Temple's bound by hand for the lowest S level of charges −2, −3, +10 with masses 4, 1, ∞

Particles 1, 2 and 3 have charges −2, −3, +10 and masses 4, 1, ∞, and move in continuous space. With ħ = 1,
H = p₁²/8 + p₂²/2 − 20/r₁ − 30/r₂ + 6/r₁₂,
where r₁ and r₂ are measured from particle 3.
The S sector has L = 0 and even parity. Its continuum starts at E∞ = −800, the 1s energy of the pair (1, 3). Enclose its lowest level E₁ with a single exponential, relative to the binding energy B = E∞ − E₁.

Bounds are rounded outwards (lower ones down, upper ones up). Gaps and the final percentages come from the printed numbers.

The next level. Removing the positive term 6/r₁₂ lowers the first levels to −1250 (1s1s) and −912.5 (1s2s), so, rounding down, E₂ ≥ −913. With no level in between, (H − E₁)(H + 913) ≥ 0, which is Temple's E₁ ≥ ⟨H⟩ − σ²/(−913 − ⟨H⟩) for a state with ⟨H⟩ < −913 and variance σ².

An uncorrelated function. Take φ = exp(−79.5r₁ − 27r₂), with θᵢ the angle at particle i:
Hφ/φ ≈ −1154.531 − 0.125/r₁ − 3/r₂ + 6/r₁₂.
Here ⟨1/r₁⟩ = 79.5, ⟨1/r₂⟩ = 27 and ⟨1/r₁₂⟩ ≈ 23.969, so ⟨H⟩ ≈ −1154.531 − 9.938 − 81.000 + 143.814 = −1101.655, which rounds up to −1101.65. Also ⟨1/r₁₂²⟩ ≈ 1028.6, ⟨1/r₁²⟩ = 12640.5, ⟨1/(r₁r₁₂)⟩ ≈ 2008.5, ⟨1/r₂²⟩ = 1458 and ⟨1/(r₂r₁₂)⟩ ≈ 950.40. The covariances of 1/r₁, 1/r₂ and 1/r₁₂ are
[6320, 0, 103; 0, 729, 303; 103, 303, 454].
Weighted by the coefficients in Hφ/φ, the diagonal gives 99 + 6561 + 16344 and the cross terms −11063, so σ² ≈ 11940. Subtracting 11940/188.65 gives −1165.0 ≤ E₁ ≤ −1101.65.

A correlated function. Take φ = exp(−80r₁ − 29.5r₂ + 3.45r₁₂):
Hφ/φ ≈ −1242.56406 − 0.5/r₂ + 1.6875/r₁₂ + 69 cos θ₁ + 101.775 cos θ₂.
Here ⟨1/r₂⟩ ≈ 26.41771, ⟨1/r₁₂⟩ ≈ 22.90580, ⟨cos θ₁⟩ ≈ 0.3294475 and ⟨cos θ₂⟩ ≈ 0.8934170, so ⟨H⟩ ≈ −1242.56406 − 13.20886 + 38.65354 + 22.73188 + 90.92752 = −1103.45998, which rounds up to −1103.459. The covariances of 1/r₂, 1/r₁₂, cos θ₁ and cos θ₂ are
[718.3, 288.3, 3.604, −2.955; 288.3, 404.4, −0.7515, −2.038; 3.604, −0.7515, 0.2992, −0.02548; −2.955, −2.038, −0.02548, 0.04887].
Weighted by the coefficients in Hφ/φ, the diagonal gives 179.6 + 1151.6 + 1424.5 + 506.2 and the cross terms −1667.3, so σ² ≈ 1595. Subtracting 1595/190.459 gives −1111.84 ≤ E₁ ≤ −1103.459.

For scale, a separate calculation with 91 Hylleraas terms gives −1104.4078 ≤ E₁ ≤ −1104.4053, whose upper end gives B ≈ 304. These are several choices of exp(−αr₁ − βr₂ + γr₁₂), some tuned on a coarse grid:
choice | α, β, γ | E₁ ≤ | σ² | E₁ ≥ | gap/B
hydrogenic | 80, 30, 0 | −1093.12 | 19140 | −1199.4 | 0.35
tuned for ⟨H⟩ at γ = 0 | 79, 25.5, 0 | −1102.74 | 13070 | −1171.7 | 0.23
tuned for Temple at γ = 0 | 79.5, 27, 0 | −1101.65 | 11940 | −1165.0 | 0.21
tuned for ⟨H⟩ | 79.5, 27.5, 2.2 | −1103.98 | 3573 | −1122.69 | 0.062
tuned for Temple | 80, 29.5, 3.45 | −1103.459 | 1595 | −1111.84 | 0.028
exact cusps | 80, 30, 4.8 | −1102.764 | 3034 | −1118.76 | 0.053

One more term, ψ = (1 + t f) exp(−80r₁ − 29.5r₂ + 3.45r₁₂), with t chosen for the lower bound:
f | t | E₁ ≤ | σ² | E₁ ≥ | gap/B
r₁₂² | −6.8 | −1102.64 | 1468 | −1110.39 | 0.025
r₁r₂ cos θ₃ | 28 | −1103.909 | 807 | −1108.14 | 0.014
(r₁ − r₂)² | 2.7 | −1103.63 | 1510 | −1111.56 | 0.026
r₂² | 8.8 | −1103.73 | 1454 | −1111.36 | 0.025
The table leaves out f = r₁₂, r₁r₂, r₁, r₂ and (r₁₂ − r₂), each of which removes under 3% of the lower bound's error. For f = r₁r₂ cos θ₃, in Lehmann's form, E₁ ≥ −913 + ‖(H + 913)ψ‖²/⟨ψ|H + 913|ψ⟩ ≈ −913 − (37870 − 47.660t + 0.78921t²)/(190.46 + 0.016164t − 6.5221e-4t²), which at t = 28 is at least −1108.14.

Measured from −1104.4053, that function's upper bound is 0.16% of B higher and its lower bound 1.2% lower, against 48% without repulsion.